Delsarte–Yudin bounds for 43 quaternionic lines on ℍP² with the softened repulsion 1/(r² + 0.2)²

N = 43 lines in quaternionic 3-space act as classical particles. Unit vectors x and y have the distance r = √(1 − |⟨x,y⟩|²). The energy E sums 1/(r² + 0.2)² over all 903 pairs, and E₀ is its minimum.

Bounds are rounded outwards (lower ones down, upper ones up). Gaps come from the printed bounds, and shares of the gap are rounded so that they add up.

With t = |⟨x,y⟩|², a pair has f(t) = 1/(1.2 − t)². The zonal polynomials of ℍP² are P₁ = (3t − 1)/2, P₂ = (28t² − 21t + 3)/10, P₃ = (30t³ − 36t² + 12t − 1)/5, P₄ = (99t⁴ − 165t³ + 90t² − 18t + 1)/7, … By the addition theorem, each structure factor S_k = 1 + (2/43) Σ_pairs P_k(t) is a sum of squares. For h = Σ c_k P_k,
E = 924.5 c₀ − 21.5 h(1) + Σ_pairs (f − h) + 21.5 Σ_(k≥1) c_k S_k,
so E₀ ≥ 924.5 c₀ − 21.5 h(1) if h ≤ f and c₁, c₂, … ≥ 0.

Where should h touch f? The uniform moments are ⟨t^j⟩ = 1/3, 1/7, 1/14, 5/126, … If S₁ to S_m vanished, a particle's 42 partners would have Σ t^j = 43⟨t^j⟩ − 1 = 40/3, 36/7, 29/14, 89/126, … up to j = m. Rule m, the Gauss or Radau quadrature for these sums, puts w partners at each root t of a polynomial. As f's derivatives are nonnegative, its Hermite interpolant there is an h ≤ f. Each has c_k ≥ 0, and proves E₀ ≥ 21.5 Σ w f. The last column is the rule's own 1 + Σ w P_(m+1)(t), which no real configuration can make negative. All entries are calculated from the unrounded t and w.
m | polynomial | t (w) | f(t) | lower bound | S_(m+1)
1 | 63t − 20 | 0.317 (42) | 1.284 | 1159.3 | −2.5
2 | t(70t − 27) | 0 (7.43), 0.386 (34.57) | 0.6944, 1.508 | 1231.8 | −0.53
3 | 392t² − 189t + 12 | 0.075 (11.33), 0.407 (30.67) | 0.7904, 1.590 | 1240.95 | 1.9
At m = 4, the rule has a root outside (0, 1). Rule 3 has S₅ = 1.0, S₆ = 0.59, S₇ = 1.2, S₈ = 1.0, S₉ = 0.97, and nothing negative up to k = 16, so by duality those degrees add nothing.

For an explicit h of degree 3, round the nodes to 0.1, 0.1, 0.4, 0.4 (doubled where h is tangent). Calculated unrounded and shown to 5 decimals, f's divided differences are
order 0: 0.82645, 0.82645, 1.5625, 1.5625
order 1: 1.50263, 2.45351, 3.90625
order 2: 3.16961, 4.84246
order 3: 5.57616
h = 0.82645 + 1.50263(t − 0.1) + 3.16961(t − 0.1)² + 5.57616(t − 0.1)²(t − 0.4)
= 0.68557 + 1.37056t − 0.17609t² + 5.57616t³
= 1.51557 + 2.68439 P₁ + 2.3269 P₂ + 0.92936 P₃.
Here f − h = (t − 0.1)²(t − 0.4)² f⁽⁴⁾(ξ)/24 ≥ 0, h(1) = 7.4562 and E₀ ≥ 1240.8.

The best of 1000 numerical descents has, numerically, 9 kinds of site, with t from 0 to 0.535. Its verified energy gives 1240.95 ≤ E₀ ≤ 1244.38. Random positions average 1427.0, so the correlation energy (the amount that the upper bound saves) is 182.6. Relative to the correlation energy, the gap is 47% at degree 1, 6.9% at 2 and 1.9% at 3.

Of the remaining gap of 3.43, Σ (f − h) supplies 79.0% (all shares are uncertified, and from unrounded values). Here the trial's pairs are assigned to the relaxed optimum's nearest shell in t:
r | partners, relaxed | partners, trial | share of gap
0.770 | 30.7 | 32.23 | 62.2%
0.962 | 11.3 | 9.77 | 16.8%
The S_k supply 21.0%. Forbidding P_k at degree 3 adds the last column to the relative gap. A 0 means zero within the solvers' tolerance.
k | c_k | relaxed S_k | trial S_k | share of gap | loss
1 | 2.68 | 0 | 2.7×10⁻⁵ | under 0.1% | 269%
2 | 2.32 | 0 | 0.0019 | 2.8% | 45%
3 | 0.901 | 0 | 0.032 | 18.2% | 5.0%

No slack term can exceed the gap, so a ground state has every r ≥ 0.37 (by interval bounds on the last f − h; the trial's least is 0.682) and S₁ ≤ 3.43/(21.5c₁) ≤ 0.060.